Building Bazley's bound for ¹A₁, ³B₂ and ¹B₂ in Li₂H⁵⁺ (equilateral triangle, R = 1 bohr)

Two electrons move in the continuum around fixed nuclei: Li(1), Li(2) and H form an equilateral triangle of side R, where R = 1. In atomic units Ĥ = h₁ + h₂ + 1/r₁₂, with h = −∇²/2 − 3/r_Li(1) − 3/r_Li(2) − 1/r_H. Energies omit the nuclear repulsion, 2·3/1 + 9/1 = 15. The point group is C2v, with Li(1) at (0, 0.50, −0.12), Li(2) at (0, −0.50, −0.12) and H at (0, 0, 0.74). In each of the sectors ¹A₁ (totally symmetric), ³B₂ (transforming like y) and ¹B₂, the levels are E₀ ≤ E₁ ≤ …, with each multiplet counted once. Which configurations carry the lower bound on E₀?

Bounds are rounded outwards (lower ones down, upper ones up). Gaps and percentages come from the printed numbers.

The states of h below −2.06 are counted by the eigenvalues above 1 of its Birman–Schwinger kernel. Expanding that in 1518 Sturmians, with a bound on the rest, shows that eigenvalue number 14 is at most 0.945, so there are only 13: 6×a₁ + 3×b₂ + 3×b₁ + a₂. Gaussian orbitals |i⟩ approximate those, and 4×a₁ + 2×b₂ + a₂ + 2×b₁ more, marked °, allow for correlation. Bounds on their residuals prove h ≥ Σ eᵢ|i⟩⟨i| − 2.06(1 − P), where P projects on all 22. These are the main ones used below, with their radius about the centre of charge, their mean inverse distance from each kind of centre (which shows where they sit) and their e:

orbital | √⟨r²⟩ | ⟨1/r_Li(1)⟩ | ⟨1/r_H⟩ | e
1a₁ | 0.644 | 2.06 | 1.12 | −9.283
1b₂ | 0.776 | 2.16 | 0.96 | −7.269
2a₁ | 1.04 | 1.06 | 1.65 | −4.841
3a₁ | 1.6 | 0.85 | 0.68 | −3.544
4a₁ | 1.4 | 1.00 | 0.82 | −3.110
2b₂ | 1.7 | 0.81 | 0.77 | −2.921
3b₂ | 1.8 | 0.76 | 0.60 | −2.715
7a₁° | 1.5 | 1.27 | 0.83 | −1.626
8a₁° | 1.4 | 1.58 | 1.04 | −1.252
5b₂° | 1.5 | 1.69 | 0.76 | −0.797

Without repulsion a configuration has its bare energy, the sum of its e. A state with an electron outside P is only known to lie above −9.283 − 2.06 = −11.343, a ceiling on every bound from these orbitals. Bazley's projection restores part of the repulsion: by Cauchy–Schwarz, 1/r₁₂ is at least the operator that is (Q r₁₂ Q)⁻¹ on a set Q of configurations and 0 elsewhere, so that replacement lowers every level. A bound is set either by an eigenvalue of the matrix inside Q or by something left outside. Q starts from the lowest configuration. Each later step adds the lowest one outside if that holds the bound down, and otherwise the one that gains most at that step. The first few give a certificate: with their bare energies D on a diagonal and a rounded matrix M ≥ Q r₁₂ Q, completing squares in D + M⁻¹ − x leaves as many negative ones as there are eigenvalues below x. That is done with the exact M⁻¹ and shown rounded, without terms under 0.0005, and rounding M and x can leave it a little below the table's row for the same configurations. The conclusions use each table's last row, and not these short certificates.

¹A₁ has 10·11/2 (a₁⊗a₁) + 5·6/2 (b₂⊗b₂) + 5·6/2 (b₁⊗b₁) + 2·3/2 (a₂⊗a₂) = 88 configurations. From above, 256 correlated Gaussians give −17.0742, which leaves 1.4918 to recover from bare (1a₁)².

added to Q | its bare energy | bound set by | E₀ ≥ | recovered
(1a₁)² | −9.283 − 9.283 = −18.566 | Q's matrix | −17.352 | 81.4%
(1b₂)² | −7.269 − 7.269 = −14.538 | Q's matrix | −17.289 | 85.6%
1a₁ 3a₁ | −9.283 − 3.544 = −12.827 | Q's matrix | −17.259 | 87.6%
1a₁ 7a₁° | −9.283 − 1.626 = −10.909 | Q's matrix | −17.225 | 89.9%
1b₂ 5b₂° | −7.269 − 0.797 = −8.066 | Q's matrix | −17.219 | 90.3%
1b₂ 3b₂ | −7.269 − 2.715 = −9.984 | Q's matrix | −17.214 | 90.6%
1b₂ 2b₂ | −7.269 − 2.921 = −10.190 | Q's matrix | −17.210 | 90.9%
all 88 |  | Q's matrix | −17.150 | 94.9%

For the first three, with x = −17.261:

rows of M | rows of M⁻¹, to four decimals | diagonal of D + M⁻¹ − x
0.824  −0.232  −0.192 | 1.3357  0.3085  0.1511 | 0.0307
−0.232  0.971  0.068 | 0.3085  1.1043  −0.0102 | 3.8273
−0.192  0.068  1.558 | 0.1511  −0.0102  0.6609 | 5.0949

The quadratic form is about 5.095(v₃ + 0.030v₁ − 0.002v₂)² + 3.827(v₂ + 0.081v₁)² + 0.0013v₁². Outside Q nothing is below 1a₁ 2a₁ at −14.124, so E₀ ≥ −17.261, against the table's −17.259.

³B₂ has 10·5 (a₁⊗b₂) + 5·2 (b₁⊗a₂) = 60 configurations. From above, 256 correlated Gaussians give −15.5775, which leaves 0.9745 to recover from bare 1a₁ 1b₂.

added to Q | its bare energy | bound set by | E₀ ≥ | recovered
1a₁ 1b₂ | −9.283 − 7.269 = −16.552 | Q's matrix | −15.675 | 90.0%
1b₂ 3a₁ | −7.269 − 3.544 = −10.813 | Q's matrix | −15.662 | 91.3%
1b₂ 7a₁° | −7.269 − 1.626 = −8.895 | Q's matrix | −15.648 | 92.8%
1b₂ 4a₁ | −7.269 − 3.110 = −10.379 | Q's matrix | −15.636 | 94.0%
1b₂ 8a₁° | −7.269 − 1.252 = −8.521 | Q's matrix | −15.629 | 94.7%
1a₁ 2b₂ | −9.283 − 2.921 = −12.204 | Q's matrix | −15.625 | 95.1%
1a₁ 5b₂° | −9.283 − 0.797 = −10.080 | Q's matrix | −15.619 | 95.7%
all 60 |  | Q's matrix | −15.596 | 98.1%

For the first three, with x = −15.649:

rows of M | rows of M⁻¹, to four decimals | diagonal of D + M⁻¹ − x
1.140  −0.171  −0.130 | 0.9082  0.1221  0.1116 | 0.0052
−0.171  1.642  −0.405 | 0.1221  0.6689  0.1910 | 5.5049
−0.130  −0.405  1.501 | 0.1116  0.1910  0.7274 | 7.4814

The quadratic form is about 7.481(v₃ + 0.015v₁ + 0.026v₂)² + 5.500(v₂ + 0.022v₁)² + 0.0010v₁². Outside Q nothing is below 1a₁ 2b₂ at −12.204, so E₀ ≥ −15.649, against the table's −15.648.

¹B₂ has 10·5 (a₁⊗b₂) + 5·2 (b₁⊗a₂) = 60 configurations. From above, 256 correlated Gaussians give −14.6789, which leaves 1.8731 to recover from bare 1a₁ 1b₂.

added to Q | its bare energy | bound set by | E₀ ≥ | recovered
1a₁ 1b₂ | −9.283 − 7.269 = −16.552 | Q's matrix | −15.072 | 79.0%
1a₁ 5b₂° | −9.283 − 0.797 = −10.080 | Q's matrix | −15.048 | 80.3%
1a₁ 2b₂ | −9.283 − 2.921 = −12.204 | Q's matrix | −15.020 | 81.8%
1a₁ 3b₂ | −9.283 − 2.715 = −11.998 | Q's matrix | −14.997 | 83.0%
1b₂ 8a₁° | −7.269 − 1.252 = −8.521 | Q's matrix | −14.979 | 84.0%
1b₂ 4a₁ | −7.269 − 3.110 = −10.379 | Q's matrix | −14.953 | 85.4%
1b₂ 3a₁ | −7.269 − 3.544 = −10.813 | Q's matrix | −14.936 | 86.3%
all 60 |  | Q's matrix | −14.843 | 91.2%

For the first three, with x = −15.022:

rows of M | rows of M⁻¹, to four decimals | diagonal of D + M⁻¹ − x
0.676  −0.129  −0.139 | 1.5422  0.1703  0.1478 | 0.0122
−0.129  1.373  −0.236 | 0.1703  0.7647  0.1186 | 5.7067
−0.139  −0.236  1.722 | 0.1478  0.1186  0.6089 | 3.4269

The quadratic form is about 5.707(v₂ + 0.030v₁ + 0.021v₃)² + 3.424(v₃ + 0.042v₁)² + 0.0010v₁². Outside Q nothing is below 1b₂ 2a₁ at −12.110, so E₀ ≥ −15.022, against the table's −15.020.

Taking out of the full Q every configuration with an orbital of one symmetry lowers the bounds by:

orbitals | ¹A₁ | ³B₂ | ¹B₂
a₁ | 1.416 (to bare (1a₁)²) | 0.956 (to bare 1a₁ 1b₂) | 1.709 (to bare 1a₁ 1b₂)
b₂ | 0.087 | 0.956 (to bare 1a₁ 1b₂) | 1.709 (to bare 1a₁ 1b₂)
b₁ | 0.017 | 0.003 | 0.019
a₂ | 0.003 | 0.003 | 0.019

The full bounds took 15 s. In the vector that attains each (uncertified), the slack comes from the projected repulsion and from replacing h by e. Those two parts reach from the unrounded bound up to that vector's own true energy, and so need not add up to the gap to the Gaussians' upper bound. That gap is also given relative to the ionization energy (the ion's ground energy, from a separate trial function, less this level's upper bound: −9.281 + 17.074 = 7.793 for ¹A₁, −9.281 + 15.577 = 6.296 for ³B₂, −9.281 + 14.678 = 5.397 for ¹B₂).

sector | leading weights | true − projected repulsion | ⟨h₁ + h₂⟩ − bare | gap
¹A₁ | (1a₁)² 0.985, (1b₂)² 0.010, 1a₁ 3a₁ 0.0021 | 1.4259 − 1.3468 = 0.0791 | 0.0058 | 0.0758 (0.97%)
³B₂ | 1a₁ 1b₂ 0.997, 1b₂ 3a₁ 0.00047, 1b₂ 4a₁ 0.00042 | 0.9571 − 0.9428 = 0.0143 | 0.0051 | 0.0185 (0.29%)
¹B₂ | 1a₁ 1b₂ 0.987, 1a₁ 2b₂ 0.0035 | 1.8110 − 1.6391 = 0.1719 | 0.0135 | 0.1641 (3.0%)